Two qubits with XY exchange, and two modes with transverse and bond coupling

With Pauli matrices X, Y, Z and untruncated oscillators a and b, in units of a's quantum,
H = Z₁ + 2Z₂ + 0.25(X₁X₂ + Y₁Y₂) + a†a + b†b + 0.4X₂(a + a†) + 0.2(X₁X₂ + Y₁Y₂)(b + b†).
Bound the ground energy E from below, by sums of squares and by constraints on the ground state's moments.

Bounds are rounded outwards (lower ones down, upper ones up). Gaps and percentages come from the printed numbers, unless stated otherwise.

H is real and commutes with Z₁Z₂(−1)^(a†a). A Ritz state with up to 6 quanta gives E ≤ −3.03373303, which is S ≈ 0.0337 below the uncoupled level at −3.000. Dropping the squares A†A with A = 0.4X₂ + a and A†A with A = 0.2(X₁X₂ + Y₁Y₂) + b leaves −0.24 + Z₁ + 2Z₂ + 0.25(X₁X₂ + Y₁Y₂) + 0.08Z₁Z₂, so E ≥ −3.1600, a gap of 3.7 S.

Any other squares A†A may be dropped too, if what remains acts on the qubits alone. Letting A combine a, a†, b, b† and qubit operators of the same symmetry gives −3.0351, closing 99% of that gap. Further terms in A, the best pair first, with the runners-up in brackets:
Z₂b and Z₂b†: −3.03433, 99.5% closed (in their place, the pair with Z₁Z₂b would reach about −3.03434 and that with iY₁Z₂a −3.03440).
Z₂a and Z₂a†: −3.03394, 99.8% closed (in their place, the pair with Z₁Z₂a would reach about −3.03396 and that with iY₁a −3.03420).

Pruned and rounded, such a certificate is H = R + Σ Qᵢⱼvᵢ†vⱼ, with Q positive semidefinite and given by its lower triangle:
v = (X₂, iY₂, a, Z₂a, Z₂a†),
Q = [0.929; −0.926, 0.931; 0.121, −0.078, 0.485; −0.078, 0.123, 0, 0.487; −0.156, 0.156, 0, 0, 0.028].
v = (iX₁Y₂, iY₁X₂, b, Z₂b),
Q = [0.04; −0.04, 0.04; 0, 0, 0; 0.2, −0.2, 0, 1].
Expanding reproduces H's terms with oscillators, here up to adjoints:
X₂a: 0.121 + 0.123 + 0.156 = 0.4
X₁X₂b: 0.2
Y₁Y₂b: 0.2
a†a: 0.485 + 0.487 + 0.028 = 1
b†b: 1
iY₂a: 0.078 − 0.156 + 0.078 = 0
What remains is R = −1.968 + Z₁ + 0.148Z₂ + 0.25(X₁X₂ + Y₁Y₂) + 0.08Z₁Z₂, whose lowest eigenvalue gives E ≥ −3.036. This short version closes 98% of the first gap.

Allowing every A that is linear in the oscillators is the same as minimizing ⟨H⟩ over moments of degree 2 with all ⟨A†A⟩ ≥ 0, and gives −3.0337381. An eigenstate also has ⟨[H, O]⟩ = 0, which that optimum violates. Of the most violated cases, these four gain most, with shares from unrounded bounds:
[H, X₁X₂a²] = −0.8X₁a − 2X₁X₂a² + 4iX₁Y₂a² + 2iY₁X₂a² has the mean −0.0048. Imposed alone, it closes 20% of what is left.
[H, X₁X₂b²] = −0.4b + 0.4Z₁Z₂b − 2X₁X₂b² + 4iX₁Y₂b² + 2iY₁X₂b² has the mean −0.0045. Imposed alone, it closes 8.8% of what is left.
[H, X₁Z₂a] = −0.4iX₁Y₂ − 0.5iY₂a − X₁Z₂a + 2iY₁Z₂a − 0.4i(Y₂ab + Y₂b†a) − 0.8i(X₁Y₂a² + X₁Y₂a†a) has the mean 4.0e-4. Imposed alone, it closes 1.0% of what is left.
[H, iY₁a] = −0.4iY₁X₂ + 2X₁a − iY₁a − 0.5Z₁X₂a − 0.4(Z₁X₂ab + Z₁X₂b†a) has the mean −4.0e-4. Imposed alone, it closes under 1% of what is left.
A ground state has ⟨O†[H, O]⟩ ≥ 0 as well, since O cannot lower its energy. The cases that limit the fourth moments are
O = a²: ⟨0.8X₂a†²a + 2a†²a²⟩ ≤ 0.
O = ab: ⟨0.4X₂a†b†b + 0.2(X₁X₂a†b†a + Y₁Y₂a†b†a) + 2a†b†ab⟩ ≤ 0.
O = b²: ⟨0.4(X₁X₂b†²b + Y₁Y₂b†²b) + 2b†²b²⟩ ≤ 0.

In the table O runs over the products whose commutator fits the degree, and ⟨Oᵢ†[H, Oⱼ]⟩ is a positive matrix.
constraints | moments | lower bound | gap/S | time
degree 2: squares | 65 | −3.0337381 | 1.5e-4 | 10 ms
and [H, O] | 65 | −3.0337344 | 4.1e-5 | 20 ms
and O†[H, O] | 65 | −3.0337344 | 4.1e-5 | 40 ms
degree 4: squares alone | 291 | −3.0337381 | 1.5e-4 | 0.1 s
and O†[H, O] for O = a², ab, b² | 291 | −3.03373305* | 5.9e-7 | 0.1 s
and [H, O] | 291 | −3.03373305* | 5.9e-7 | 0.2 s
and O†[H, O] | 291 | −3.03373305* | 5.9e-7 | 0.4 s
*Proved, but the solver was too inaccurate to tell whether these constraints give more.
Squares of degree 4 alone gain nothing, as their quartic terms cannot cancel. The solver's residuals are bounded with the ground state's ‖aᵏψ‖ ≤ 0.4ᵏ and ‖bᵏψ‖ ≤ 0.4ᵏ, which follow from taking those powers for O. Maximizing ⟨H⟩ under the last row's constraints gives E ≤ −3.0337330 with no trial state.

With ⟨H⟩ held below the Ritz bound, the sixth row encloses these moments of the equal mixture of ground states:
moment | first row's optimum (uncertified) | proved
⟨Z₁⟩ | −0.999 | [−0.9995, −0.9994]
⟨Z₂⟩ | −0.986 | [−0.9859, −0.9858]
⟨X₁X₂⟩ | −0.004 | [−0.0045, −0.0044]
⟨Y₁Y₂⟩ | −5e-4 | [−0.0005, −0.0004]
⟨X₂a⟩ | −0.087 | [−0.0867, −0.0866]
⟨X₁X₂b⟩ | −0.001 | [−0.0013, −0.0012]
⟨Y₁Y₂b⟩ | −3e-4 | [−0.0003, −0.0002]
⟨a²⟩ | 0.035 | [0.0346, 0.0347]
⟨a†a⟩ | 0.009 | [0.0085, 0.0086]